Onsager's bound for 56 line charges in a round harmonic trap

56 classical line charges (or point vortices) move in a plane: 6 of kind A (charge q = 1, stiffness s = 1), 20 of kind B (charge q = 1, stiffness s = 2) and 30 of kind C (charge q = 1, stiffness s = 8). A pair at distance r has the energy −qq′ ln r, and the trap gives each particle qsρ²/2, where ρ is its distance from the centre. Enclose the lowest energy E₀.

Bounds are rounded outwards (lower ones down, upper ones up). Percentage gaps come from the printed bounds.

Onsager's idea is to smear each charge over a disc of radius a. By Newton's theorem that can only lower the repulsions, and it adds the self-energy q²(1/8 − ½ ln a). The result is a charged fluid, whose energy is convex in its density, so it can't lie below the fluid's equilibrium.

The fluid. A layer that encloses the charge y balances at ρ² = y/s, and adds (y/2)(1 − ln(y/s)) per unit charge, whose integral is y²(3/8 − ¼ ln(y/s)). Stiffer kinds lie inside, with empty gaps between them.
kind | y | ρ | energy
C | 0 to 30 | 0 to 1.936 | 40.105
B | 30 to 50 | 3.873 to 5 | −802.486
A | 50 to 56 | 7.071 to 7.483 | −472.361
The total is −1234.742.

Smearing also raises a particle's trap energy by (1/4)qsa². The two costs are least at a² = q/s, when the disc has the fluid's density, and then total q²(3/8 − ½ ln a). The table uses the unrounded a.
kind | a | cost each | cost in all
A | 1 | 0.375 | 2.250
B | 0.7071 | 0.54829 | 10.966
C | 0.3536 | 0.89486 | 26.846
Subtracting 40.062 gives E₀ ≥ −1274.81.

The best of 300 numerical descents gives −1274.81 ≤ E₀ ≤ −1271.61. Its particles lie at these ρ:
kind | fluid | crystal | 2a | median distance to the nearest particle of any kind
A | 7.07–7.48 | 6 at 7.24 | 2.00 | 2.85
B | 3.87–5.00 | 20 at 4.41–4.48 | 1.41 | 1.35
C | 0.00–1.94 | 4 at 0.43–0.44, 10 at 0.99–1.07, 16 at 1.62–1.67 | 0.71 | 0.62

Overlapping discs account for 0.6% of the gap (uncertified, from unrounded values): 14 BB pairs within 1.41, the closest at 1.35 (under 0.1%) and 54 CC pairs within 0.71, the closest at 0.60 (0.6%). The rest is the smeared crystal's energy above the fluid's. Relative to Σq² = 56, the gap is 5.7%. Other shapes, each at its best size, do no better:
smearing | lower bound | gap
hollow rings | −1277.51 | 11%
Gaussian clouds | −1275.89 | 7.6%
discs of one radius, 0.442 | −1278.58 | 12%